A donor in a parabolic dot and a tilted magnetic field

The dot has frequency 2 along an axis at sin²θ = 0.36 to z, and 0.5 across it, and B = 2 lies along z. In effective atomic units and without spin, H = ½(p + A)² + 0.8x² + 0.125y² + 1.325z² + 1.8xz − 1/r, with A = (−y, x, 0). Enclose E, the lowest level with even parity under inversion, in the 3D continuum.

Bounds, including intermediate ones, are rounded outwards (lower ones down, upper ones up). Gaps and percentages come from the printed numbers.

Expanded, H = H₀ − 1/r with H₀ = ½p² + 1.3x² + 0.625y² + 1.325z² + 1.8xz + L_z. Its normal modes have Ω⁶ − 8.5Ω⁴ + 12.6625Ω² − 0.25 = 0, or Ω = 0.14146, 1.3777 and 2.5655. So its spectrum in the sector starts at E₀ ≈ 2.042.

By the diamagnetic inequality, 0.27(p + A)² − 1/r ≥ −0.5/0.54. The rest of H is at least 1.214, so E ≥ 0.288. Giving 0.095p² to the attraction puts its level n = 1 at −0.5/0.19. Then H₀ − 0.095p² has Ω⁶ − 7.265Ω⁴ + 8.875Ω² − 0.003103 = 0, or Ω = 0.01870, 1.246 and 2.390, so it's at least 1.827. Together, E ≥ −0.805. From above, the trial function e^(−λr) with nℓ, m = 1s, 0 has ⟨H⟩ = 0.5λ² − λ + 3.25/λ², and λ = 1.9 gives E ≤ 0.806.

To prove E ≥ ε, show that H − ε has no negative eigenvalue. For a share t of the kinetic energy, write H − ε = [t(p² + λ²)/2 − 1/r] + W. The bracket is diagonal in the Sturmians, which are Coulomb functions with the common exponent λ and ⟨1/r⟩ = 1. Its entries are tλn − 1, with n = radial nodes + ℓ + 1, so only the first few are negative. If W ≥ 0, then W ≥ WP(PWP)⁻¹PW for any projector P (Aronszajn), and with P on a few Sturmians that leaves a finite matrix. For one function φ, with w = ⟨s, Wφ⟩ on each Sturmian s, the determinant changes sign, so that one negative eigenvalue is lifted, if ⟨φ, Wφ⟩ + Σw²/(tλn − 1) < 0. Sturmians left out of a table have w = 0.

Take t = 0.181, λ = 4 and ε = 0.39. Then H₀ − 0.0905p² has Ω⁶ − 7.3235Ω⁴ + 9.0377Ω² − 0.0066008 = 0, or Ω = 0.027033, 1.2530 and 2.3985, so it's at least 1.8392. That is at least ε + tλ²/2 = 1.838, so W ≥ 0. For the single Sturmian φ with nℓ, m = 1s, 0, which L_z annihilates,
  Wφ = [3.276/r − 8.39 + 1.3x² + 0.625y² + 1.325z² + 1.8xz]φ.
The table has each operator's element between s and φ at λ = 1. By scaling, w is their sum with the weights −8.39/4 = −2.0975, 1.3/4³ = 0.0203125, 0.625/4³ ≈ 0.00976563, 1.325/4³ ≈ 0.0207031 and 1.8/4³ = 0.028125, plus 3.276 for s = φ.
s (nℓ, m) | overlap | x² | y² | z² | xz | w | tλn − 1 | w²/(tλn − 1)
1s, 0 | 1 | 1 | 1 | 1 | 0 | 1.2293 | −0.276 | −5.4753
2s, 0 | −√2/2 | −3√2/2 | −3√2/2 | −3√2/2 | 0 | 1.3754 | 0.448 | 4.2226
3s, 0 | 0 | √3 | √3 | √3 | 0 | 0.087956 | 1.172 | 0.00660
3d, 2 | 0 | 3/2 | −3/2 | 0 | 0 | 0.015820 | 1.172 | 2.14e-4
3d, 1 | 0 | 0 | 0 | 0 | −3/2 | −0.042188 | 1.172 | 0.00152
3d, 0 | 0 | −√6/2 | −√6/2 | √6 | 0 | 0.013874 | 1.172 | 1.64e-4
3d, −1 | 0 | 0 | 0 | 0 | 3/2 | 0.042188 | 1.172 | 0.00152
3d, −2 | 0 | 3/2 | −3/2 | 0 | 0 | 0.015820 | 1.172 | 2.14e-4
4s, 0 | 0 | −1/2 | −1/2 | −1/2 | 0 | −0.025391 | 1.896 | 3.40e-4
4d, 2 | 0 | −√6/4 | √6/4 | 0 | 0 | −0.0064586 | 1.896 | 2.20e-5
4d, 1 | 0 | 0 | 0 | 0 | √6/4 | 0.017223 | 1.896 | 1.56e-4
4d, 0 | 0 | 1/2 | 1/2 | −1 | 0 | −0.0056640 | 1.896 | 1.69e-5
4d, −1 | 0 | 0 | 0 | 0 | −√6/4 | −0.017223 | 1.896 | 1.56e-4
4d, −2 | 0 | −√6/4 | √6/4 | 0 | 0 | −0.0064586 | 1.896 | 2.20e-5
The last column and ⟨φ, Wφ⟩ = 1.2293 add up to −0.012 < 0. That lifts the bracket's only negative entry, so E ≥ 0.39.

A mixture φ = Σ c·s does better, at t = 0.16, λ = 4 and ε = 0.5. Then H₀ − 0.08p² has Ω⁶ − 7.46Ω⁴ + 9.424Ω² − 0.01747 = 0, or Ω = 0.04309, 1.268 and 2.419, so it's at least 1.8650. That covers ε + tλ²/2 = 1.78. With ⟨X⟩ for ⟨s, Xφ⟩ at λ = 4,
  w = ⟨s, Wφ⟩ = 3.36·n·c − 8.5⟨1⟩ + 1.3⟨x²⟩ + 0.625⟨y²⟩ + 1.325⟨z²⟩ + 1.8⟨xz⟩, as L_z annihilates φ.
s (nℓ, m) | c | ⟨1⟩ | ⟨x²⟩ | ⟨y²⟩ | ⟨z²⟩ | ⟨xz⟩ | w | tλn − 1 | w²/(tλn − 1)
1s, 0 | 6 | 1.8536 | 0.16004 | 0.16004 | 0.16004 | 0 | 4.925 | −0.36 | −67.38
2s, 0 | −2 | −2.0607 | −0.41762 | −0.41762 | −0.41762 | 0 | 2.719 | 0.28 | 26.40
3s, 0 | 0 | 0.6124 | 0.4686 | 0.4686 | 0.4686 | 0 | −3.682 | 0.92 | 14.74
3d, 2 | 0 | 0 | 0.3064 | −0.3064 | 0 | 0 | 0.2068 | 0.92 | 0.046
3d, 1 | 0 | 0 | 0 | 0 | 0 | −0.3064 | −0.5515 | 0.92 | 0.3306
3d, 0 | 0 | 0 | −0.25014 | −0.25014 | 0.50027 | 0 | 0.1813 | 0.92 | 0.036
3d, −1 | 0 | 0 | 0 | 0 | 0 | 0.3064 | 0.5515 | 0.92 | 0.3306
3d, −2 | 0 | 0 | 0.3064 | −0.3064 | 0 | 0 | 0.2068 | 0.92 | 0.046
4s, 0 | 0 | 0 | −0.24575 | −0.24575 | −0.24575 | 0 | −0.7987 | 1.56 | 0.4089
4d, 2 | 0 | 0 | −0.2198 | 0.2198 | 0 | 0 | −0.1484 | 1.56 | 0.014
4d, 1 | 0 | 0 | 0 | 0 | 0 | 0.2198 | 0.3956 | 1.56 | 0.10
4d, 0 | 0 | 0 | 0.17946 | 0.17946 | −0.35892 | 0 | −0.1301 | 1.56 | 0.011
4d, −1 | 0 | 0 | 0 | 0 | 0 | −0.2198 | −0.3956 | 1.56 | 0.10
4d, −2 | 0 | 0 | −0.2198 | 0.2198 | 0 | 0 | −0.1484 | 1.56 | 0.014
5s, 0 | 0 | 0 | 0.04941 | 0.04941 | 0.04941 | 0 | 0.1606 | 2.2 | 0.012
5d, 2 | 0 | 0 | 0.05063 | −0.05063 | 0 | 0 | 0.03418 | 2.2 | 5.3e-4
5d, 1 | 0 | 0 | 0 | 0 | 0 | −0.05063 | −0.09113 | 2.2 | 0.0038
5d, 0 | 0 | 0 | −0.04134 | −0.04134 | 0.08268 | 0 | 0.02997 | 2.2 | 4.1e-4
5d, −1 | 0 | 0 | 0 | 0 | 0 | 0.05063 | 0.09113 | 2.2 | 0.0038
5d, −2 | 0 | 0 | 0.05063 | −0.05063 | 0 | 0 | 0.03418 | 2.2 | 5.3e-4
Here Σ cw = 24.11 and the last column sums to −24.78. Their total is negative, so E ≥ 0.5.

Now P takes all Sturmians with n ≤ N. The upper bound is Rayleigh–Ritz's in the same shells, with its own λ, and both are checked in interval arithmetic.
N | functions | λ | t | lower | upper | gap/binding | seconds, given λ
1 | 1 | 4 | 0.181 | 0.39 | 0.81 | 0.29 | 0.02
2 | 2 | 3.5 | 0.2 | 0.554 | 0.680 | 0.087 | 0.02
3 | 8 | 4 | 0.1606 | 0.5783 | 0.610 | 0.022 | 0.03
5 | 29 | 4 | 0.1598 | 0.5865 | 0.5894 | 0.0020 | 0.06
7 | 72 | 4 | 0.1597 | 0.58738 | 0.58769 | 2.1e-4 | 0.1
10 | 190 | 5 | 0.107 | 0.587550 | 0.5875658 | 1.1e-5 | 0.6
14 | 504 | 6 | 0.07626 | 0.58756304 | 0.58756319 | 1.0e-7 | 6
With E₀ ≈ 2.042343344, the binding energy obeys 1.45478015 ≤ E₀ − E ≤ 1.45478031, and relative gaps use its lower end. The earlier lower bounds fall short of the best upper one by 21% (diamagnetic inequality), 95.7% (shared kinetic energy), 14% (one-function projection) and 6.0% (mixture). For a host like CdTe (mass 0.1, permittivity 10) the energy unit is 27.2 meV, so this level lies about 39.6 meV below E₀ at 47.0 T.

Keeping only the lowest angular momenta, at N = 10 and the same λ, with t searched afresh:
max ℓ | its weight in ψ at N = 14 (uncertified) | lower | upper
0 | 0.9797 | 0.576 | 0.654
2 | 0.0196 | 0.58713 | 0.5909
4 | 6.2e-4 | 0.58744 | 0.58775
6 | 2.6e-5 | 0.587533 | 0.587577

The best Ritz function's moments (uncertified), with the first trial's in brackets, are ⟨1/r⟩ ≈ 1.70 (1.90), ⟨x²⟩ ≈ 0.249 (0.277), ⟨y²⟩ ≈ 0.295 (0.277), ⟨z²⟩ ≈ 0.254 (0.277), ⟨xz⟩ ≈ −0.0654 (0) and ⟨L_z⟩ ≈ −0.0134 (0).

Varying B:
B | E₀ | binding at least | at most
0.7 | 1.589 | 1.2664 | 1.2665
1.4 | 1.807 | 1.3634 | 1.3635
2 | 2.042 | 1.4547 | 1.4548
2.8 | 2.390 | 1.5708 | 1.5709

The sector's lowest level of H + gz² is concave in g, and its slope is the mean ⟨z²⟩. So the chords between lower bounds at ±g and E ≤ 0.58756319 enclose that mean.
g | lower at g | lower at −g | mean ≥ | ≤
0.04 | 0.59762901 | 0.57733299 | 0.2516 | 0.2558
0.004 | 0.58857685 | 0.58654758 | 0.25341 | 0.25391
0.0004 | 0.58766449 | 0.58746156 | 0.25325 | 0.25408